Kerr modes with frequency doubling on a star with four arms

The a are boson annihilation operators, with no limit on the numbers n = a†a. Enclose the lowest eigenvalue E₀ of
  (a) H = a₁†a₁ + 2a₂†a₂ − 8a₃†a₃ − 8a₄†a₄ − 8a₅†a₅ + a₁†²a₁² + a₂†²a₂² + 3a₃†²a₃² + a₄†²a₄² + 3a₅†²a₅² − (a₂†²a₁ + 4a₃†²a₁ + 4a₄†²a₁ + 4a₅†²a₁ + h.c.)
  (b) H = −8a₁†a₁ + 2a₂†a₂ + 2a₃†a₃ + 2a₄†a₄ + 2a₅†a₅ + a₁†²a₁² + 2a₂†²a₂² + 2a₃†²a₃² + 2a₄†²a₄² + 2a₅†²a₅² − (4a₂†²a₁ + 4a₃†²a₁ + 4a₄†²a₁ + 4a₅†²a₁ + h.c.)
  (c) H = 6a₁†a₁ + 2a₂†a₂ + 2a₃†a₃ + 2a₄†a₄ + 2a₅†a₅ + a₁†²a₁² + 3a₂†²a₂² + 3a₃†²a₃² + 3a₄†²a₄² + 3a₅†²a₅² − (6a₂†²a₁ + 6a₃†²a₁ + 6a₄†²a₁ + 6a₅†²a₁ + h.c.)
  (d) H = 4a₁†a₁ − 8a₂†a₂ − 8a₃†a₃ − 8a₄†a₄ − 8a₅†a₅ + a₁†²a₁² + a₂†²a₂² + a₃†²a₃² + a₄†²a₄² + a₅†²a₅² − (3a₂†²a₁ + 3a₃†²a₁ + 3a₄†²a₁ + 3a₅†²a₁ + h.c.)

(a) With |A|² = A†A, put each term that changes the n's into a square:
  |a₁ − a₂²|² = a₁†a₁ + a₂†²a₂² − (a₂†²a₁ + h.c.)
  (2/3)|3a₁ − 2a₃²|² = 6a₁†a₁ + (8/3)a₃†²a₃² − (4a₃†²a₁ + h.c.)
  (2/3)|6a₁ − a₄²|² = 24a₁†a₁ + (2/3)a₄†²a₄² − (4a₄†²a₁ + h.c.)
  (2/3)|3a₁ − 2a₅²|² = 6a₁†a₁ + (8/3)a₅†²a₅² − (4a₅†²a₁ + h.c.)
Since a†²a² = n(n − 1), what is left is a function of each whole number n:
  n₁(n₁ − 1) − 36n₁ ≥ −342, at n₁ = 18
  2n₂ ≥ 0, at n₂ = 0
  (1/3)n₃(n₃ − 1) − 8n₃ ≥ −52, at n₃ = 12
  (1/3)n₄(n₄ − 1) − 8n₄ ≥ −52, at n₄ = 12
  (1/3)n₅(n₅ − 1) − 8n₅ ≥ −52, at n₅ = 12
The squares are nonnegative, so adding all this gives E₀ ≥ −498.

For an upper bound, take coherent states with α = (4, 1.5, 2.5, 4.5, 2.5), which replace each a and a† by its α. Then ⟨H⟩ = 16 + 2·2.25 − 8·6.25 − 8·20.25 − 8·6.25 + 256 + 5.0625 + 3·39.0625 + 410.0625 + 3·39.0625 − 2·9 − 8·25 − 8·81 − 8·25 = −402.

Hence −498 ≤ E₀ ≤ −402, a gap of 24% of the trial energy's depth below the vacuum (at 0).

(b) Take
  2|2a₁ − a₂²|² = 8a₁†a₁ + 2a₂†²a₂² − (4a₂†²a₁ + h.c.)
  2|2a₁ − a₃²|² = 8a₁†a₁ + 2a₃†²a₃² − (4a₃†²a₁ + h.c.)
  2|2a₁ − a₄²|² = 8a₁†a₁ + 2a₄†²a₄² − (4a₄†²a₁ + h.c.)
  2|2a₁ − a₅²|² = 8a₁†a₁ + 2a₅†²a₅² − (4a₅†²a₁ + h.c.)
What is left is
  n₁(n₁ − 1) − 40n₁ ≥ −420, at n₁ = 20
  2n₂ ≥ 0, at n₂ = 0
  2n₃ ≥ 0, at n₃ = 0
  2n₄ ≥ 0, at n₄ = 0
  2n₅ ≥ 0, at n₅ = 0
So E₀ ≥ −420.

For an upper bound, take coherent states with α = (4.5, 3, 3, 3, 3). Then ⟨H⟩ = −8·20.25 + 2·9 + 2·9 + 2·9 + 2·9 + 410.0625 + 2·81 + 2·81 + 2·81 + 2·81 − 8·40.5 − 8·40.5 − 8·40.5 − 8·40.5 = −327.9375.

Hence −420 ≤ E₀ ≤ −327.9375, a gap of 28% of the trial energy's depth below the vacuum (at 0).

(c) Take
  3|2a₁ − a₂²|² = 12a₁†a₁ + 3a₂†²a₂² − (6a₂†²a₁ + h.c.)
  3|2a₁ − a₃²|² = 12a₁†a₁ + 3a₃†²a₃² − (6a₃†²a₁ + h.c.)
  3|2a₁ − a₄²|² = 12a₁†a₁ + 3a₄†²a₄² − (6a₄†²a₁ + h.c.)
  3|2a₁ − a₅²|² = 12a₁†a₁ + 3a₅†²a₅² − (6a₅†²a₁ + h.c.)
What is left is
  n₁(n₁ − 1) − 42n₁ ≥ −462, at n₁ = 21
  2n₂ ≥ 0, at n₂ = 0
  2n₃ ≥ 0, at n₃ = 0
  2n₄ ≥ 0, at n₄ = 0
  2n₅ ≥ 0, at n₅ = 0
So E₀ ≥ −462.

For an upper bound, take coherent states with α = (4.5, 3, 3, 3, 3). Then ⟨H⟩ = 6·20.25 + 2·9 + 2·9 + 2·9 + 2·9 + 410.0625 + 3·81 + 3·81 + 3·81 + 3·81 − 12·40.5 − 12·40.5 − 12·40.5 − 12·40.5 = −368.4375.

Hence −462 ≤ E₀ ≤ −368.4375, a gap of 25% of the trial energy's depth below the vacuum (at 0).

(d) Take
  (3/4)|4a₁ − a₂²|² = 12a₁†a₁ + (3/4)a₂†²a₂² − (3a₂†²a₁ + h.c.)
  (3/4)|4a₁ − a₃²|² = 12a₁†a₁ + (3/4)a₃†²a₃² − (3a₃†²a₁ + h.c.)
  (3/4)|4a₁ − a₄²|² = 12a₁†a₁ + (3/4)a₄†²a₄² − (3a₄†²a₁ + h.c.)
  (3/4)|4a₁ − a₅²|² = 12a₁†a₁ + (3/4)a₅†²a₅² − (3a₅†²a₁ + h.c.)
What is left is
  n₁(n₁ − 1) − 44n₁ ≥ −506, at n₁ = 22
  (1/4)n₂(n₂ − 1) − 8n₂ ≥ −68, at n₂ = 16
  (1/4)n₃(n₃ − 1) − 8n₃ ≥ −68, at n₃ = 16
  (1/4)n₄(n₄ − 1) − 8n₄ ≥ −68, at n₄ = 16
  (1/4)n₅(n₅ − 1) − 8n₅ ≥ −68, at n₅ = 16
So E₀ ≥ −778.

For an upper bound, take coherent states with α = (4.5, 4, 4, 4, 4). Then ⟨H⟩ = 4·20.25 − 8·16 − 8·16 − 8·16 − 8·16 + 410.0625 + 256 + 256 + 256 + 256 − 6·72 − 6·72 − 6·72 − 6·72 = −724.9375.

Hence −778 ≤ E₀ ≤ −724.9375, a gap of 7.3% of the trial energy's depth below the vacuum (at 0).